Weighted cluster bounds for the infinite-U Hubbard model on the chain at n = 1/2

Spin-½ electrons move on an infinite one-dimensional lattice, and the operators c are projected so that no site is doubly occupied. The bonds are j–(j+1). Each site has two bonds.

  H = −Σ_bonds t T_ij,

with T_ij = Σ_σ (c†_iσ c_jσ + h.c.) and n_i = n_i↑ + n_i↓. Here t = 1. There are n = 1/2 electrons per site, and e is the ground-state energy per site. How well do clusters of 2 to 10 sites bound e from below?

Bounds are rounded outwards (lower ones down, upper ones up). Unless stated otherwise, gaps and percentages come from the printed numbers.

Single bonds. First write H as a sum of two-site operators h.
  1 per cell: h = −T_12. With N = 0 to 2 electrons the lowest levels are 0, −1 and 0.
A bond holds N = 1 on average, and that level lies on the levels' lower convex hull, so e ≥ −1.

Upper bounds come from trial states. Uncorrelated sites, filled at random, have energy 0. A Fermi sea with one fixed spin direction on each site (a net spin of 0.25 per site) gives e ≤ −0.6366. Matrix-product states of bond dimension 16 and 40 give e ≤ −0.6365 and −0.6366. A gap is the distance from a lower bound to −0.6366, relative to the energy 0.6366 gained over the uncorrelated sites.

Anderson's clusters. Averaging a ground state over the lattice's symmetries keeps its energy and gives equivalent terms equal means. So if a cluster operator h has the same total coefficient, for each type of term, as one cell of H − μ Σ n_i, then e − 0.5μ = ⟨h⟩, which is at least the lowest level λ of h over all sectors of particle number and Sᶻ. Each bound has its own best μ, and a cluster's means refer to a mixture of the lowest states of h with the right density. The table gives the lower bound on e when each total is shared equally, and when the shares are optimized.
row | sites | bonds | largest sector | equal weights | optimized | gap | seconds
(a) | 0 1 2 | 2 | 6 | −0.7072 | −0.7072 | 11% | <0.1
(b) | 0 1 2 3 | 3 | 12 | −0.7454 | −0.7072 | 11% | <0.1
(c) | 0 1 2 3 4 | 4 | 30 | −0.6831 | −0.6667 | 4.7% | <0.1
(d) | 0 1 2 3 4 5 | 5 | 90 | −0.6988 | −0.6667 | 4.7% | 0.2
(e) | 0 1 2 3 4 5 6 | 6 | 210 | −0.6713 | −0.6533 | 2.6% | 0.2
(f) | 0 1 2 3 4 5 6 7 | 7 | 560 | −0.6799 | −0.6533 | 2.6% | 0.4
(g) | 0 1 2 3 4 5 6 7 8 | 8 | 1680 | −0.6643 | −0.6473 | 1.7% | 0.8
(h) | 0 1 2 3 4 5 6 7 8 9 | 9 | 4200 | −0.6697 | −0.6473 | 1.7% | 5
With equal weights (b), (d), (f) and (h) each lose to some smaller cluster. Optimized, (e) with 7 sites beats every equal-weight row.

Number the sites as listed, from 1. Row (b) has bonds 12 23 34. Its optimized weights, at μ = 0, round to
  h = −0.5(T_12 + T_34)/2 − 0.5 T_23.
With 0, 1, 2, … electrons the lowest levels are about 0.00, −0.60, −0.707, −0.60, 0.00. The proved minimum gives e ≥ −0.7072.

Row (c) has bonds 12 23 34 45. Its optimized weights, at μ = 0, round to
  h = −0.33(T_12 + T_45)/2 − 0.67(T_23 + T_34)/2.
The levels are about 0.00, −0.50, −0.667, −0.667, −0.50, 0.00. The proved minimum gives e ≥ −0.6667.

Row (g) has bonds 12 23 34 45 56 67 78 89. In its certificate, at μ = 0, h is the sum over rows of the coefficient times the average of the operators.
operators | equal share | mean at equal shares (uncertified) | optimized coefficient, rounded
T_ij, total −1:
  T_12, T_89 | 1/4 | 0.83 | −0.08
  T_23, T_78 | 1/4 | 0.53 | −0.2
  T_34, T_67 | 1/4 | 0.68 | −0.32
  T_45, T_56 | 1/4 | 0.62 | −0.4
The levels are about 0.00, −0.33, −0.52, −0.614, −0.647, −0.647, −0.614, −0.52, −0.33, 0.00. The proved minimum gives e ≥ −0.6473. Equal weights let ⟨T_12⟩ exceed ⟨T_23⟩ by 0.30, and the optimum brings both to about 0.65.

Reweighting (g) gains 0.0170, or 61% of its gap at equal weights. By the unrounded bounds of separate runs, reweighting only T_ij gives over 99% of that gain and only n_i gives under 1%.

Result: −0.6473 ≤ e ≤ −0.6366, a gap of 1.7%. The lower bound comes from row (g), as worked above.